The lowest Pᵉ level of four bosons on a centre of charge 10, by projecting the repulsion

Four identical spinless bosons of unit mass and charge −1 move around a fixed charge Z = 10. In the continuum and in atomic units, H = Σᵢ(pᵢ²/2 − 10/rᵢ) + Σᵢ<ⱼ 1/rᵢⱼ. The sector Pᵉ has L = 1 and even parity, with multiplets at E₁ ≤ E₂ ≤ …. Enclose E₁.

Bounds and ranges are rounded outwards (lower ends down, upper ends up), with the blocks' levels rounded down. The shares kept and each step's gap come from the printed numbers.

Without repulsion the orbitals lie at −50/n², and Pᵉ begins with 1s²2p3p at −118.056; 1s²2p4p at −115.625. So E₁ ≥ −118.056. As Z → ∞ the lowest level becomes 1s²2p3p. The hydrogenic Slater integrals of 1s²2p3p, in units of Z, are F⁰ = 5/8 for 1s²; F⁰ = 59/243, G¹ = 112/2187 for 1s2p; F⁰ = 1783/16384, G¹ = 891/65536 for 1s3p; F⁰ = 36697/390625, F² = 2022/78125, G⁰ = 96768/9765625, G² = 110592/9765625 for 2p3p.

For a projector P on pair functions, Cauchy–Schwarz gives 1/r₁₂ ≥ P(P r₁₂ P)⁻¹P (Bazley). With a single function this replaces ⟨1/r₁₂⟩ by 1/⟨r₁₂⟩. At Z = 10 the six pairs of 1s²2p3p Pᵉ are:
pair | number | ⟨1/r₁₂⟩ | ⟨r₁₂⟩ | share kept
1s² S | 1 | F⁰ = 6.250 | 0.2188 | 73%
1s2p P° | 2 | F⁰ + G¹/3 = 2.599 | 0.5108 | 75%
1s3p P° | 2 | F⁰ + G¹/3 = 1.134 | 1.258 | 70%
2p3p Pᵉ | 1 | F⁰ − F²/5 − G⁰ + G²/5 = 0.8112 | 1.379 | 89%
Summed over pairs, that keeps 10.8 of a repulsion of 14.5.

Let P cover all pairs from 1s, 2p–3p, so that a boson outside this set feels no repulsion. Lower all omitted orbitals of each l to the first of them, written for instance ≥4p (Fox). This comparison Hamiltonian splits into blocks. The inner block, with all four in the set, has four states, starting at −106.947. The others have infinitely degenerate levels. Here are the lowest few, one for each symmetry of the core, which is named by its largest component:
1s²2p P° + ≥4p: −103.862 − 50/16 ≥ −106.987
1s² S + ≥3d, ≥3d: −95.404 − 50/9 − 50/9 ≥ −106.516
The first undercuts −106.947, so E₁ ≥ −106.987.

Next we add hydrogenic shells or compact orbitals r^(l+j) exp(−20r), j = 0, 1, …, whose one-boson levels are also replaced by lower bounds. Compact (1,1) means one s and one p in all. At each step E₁ lies above the lesser of the two block columns, and below full CI in the same orbitals, all verified in interval arithmetic. Gaps are relative to 13.386, the best CI energy's rise above −118.056, and times leave out the integrals and the other moves.
step | added | states | inner block's lowest level | lowest other block | CI | gap | seconds | other moves tried, and their gaps
1 | 1s, 2p–3p | 4 | −106.947 | P° + ≥4p at −106.987 | −103.533 | 26% | 0.08 | –
2 | compact (1,1) | 27 | −105.806 | P° + ≥4p at −105.852 | −103.656 | 16% | 0.02 | 4p: 19%
3 | 4p | 78 | −105.758 | S + ≥3d, ≥3d at −105.485 | −104.397 | 10% | 0.03 | compact (2,2,1): 12%
4 | compact (2,2,1) | 320 | −105.305 | S + ≥3d, ≥3d at −105.231 | −104.515 | 5.9% | 0.1 | 5p: 9.7%
5 | compact (3,3,2,1) | 1401 | −105.084 | S + ≥3d, ≥3d at −105.159 | −104.586 | 4.3% | 0.4 | 5p: 5.4%; 3d: 5.8%
6 | 3d | 2118 | −105.070 | P° + ≥5p at −104.073 | −104.587 | 3.6% | 0.4 | compact (5,4,3,2): 3.7%
7 | compact (5,4,3,2) | 6614 | −104.959 | P° + ≥5p at −103.987 | −104.628 | 2.5% | 0.9 | 5p: 3.2%; 4d: 3.5%
8 | compact (7,6,5,4,3) | 49362 | −104.844 | P° + ≥5p at −103.905 | −104.670 | 1.3% | 11 | 5p: 2.2%; 4d: 2.4%
Step 3 moves the limiting block's ≥4p to ≥5p, worth 50(1/16 − 1/25) = 1.13, and the bound, now set by the inner block, gains 0.094. Step 6 moves the limiting block's ≥3d to ≥4d for two bosons, worth 50(1/9 − 1/16 + 1/9 − 1/16) = 4.86, and the bound, now set by the inner block, gains 0.089. Thus −104.844 ≤ E₁ ≤ −104.670, from step 8.

These diagnostics are uncertified, and use unrounded values. The last CI state's repulsion of 12.2 comes mainly from the pair symmetries below. The fourth column is the share that the projection misses in each step's own CI state. The last is how far the lowest inner level, whichever state that then is, falls if this symmetry's repulsion is dropped.
symmetry | pairs | repulsion | missed at steps 1–8 | fall
S | 1.00 | 5.94 | 26%, 6.5%, 6.5%, 3.2%, 2.3%, 2.3%, 1.8%, 1.2% | 6.02
P° | 4.00 | 5.64 | 22%, 14%, 7.8%, 3.8%, 1.8%, 1.6%, 1.1%, 0.51% | 6.41
Pᵉ | 1.00 | 0.595 | 11%, 9.5%, 2.7%, 2.6%, 2.6%, 2.2%, 1.7%, 0.99% | 0.628
In all 0.11 is missed, 68% of it in S pairs, against a last gap of 0.174. Traces aside, the CI state (in brackets, the inner block's) has 1.999 (2.000) s and 2.000 (2.000) p bosons, and in unscreened orbitals it includes 73% (77%) 1s²2p3p, 22% (16%) 1s²2p4p and 3.3% (2.5%) 1s²3p4p.

A core with L = 0 and even parity can't couple with a free boson to Pᵉ. The Pᵉ continuum starts at the lowest P° level of three bosons, which a separate calculation puts in [−101.81, −101.80]. So E₁ is bound by 2.86 to 3.05. With the inner block's next level in place of its lowest, the lower bound on E₂ first clears −104.670 at step 6, with −104.073, and reaches −103.905 at step 8, which proves E₂ − E₁ ≥ 0.765.

Beyond first order, Δ = E₁ + (85/72)Z² − 1.45258Z lies in [−1.315, −1.140]. Projection and CI at other charges give:
Z = 6 (1s, 2p–5p, 3d + 25 compact): E₁ in [−35.006, −34.941], Δ in [−1.222, −1.156]
Z = 18 (1s, 2p–4p + 25 compact): E₁ in [−357.862, −357.459], Δ in [−1.509, −1.105]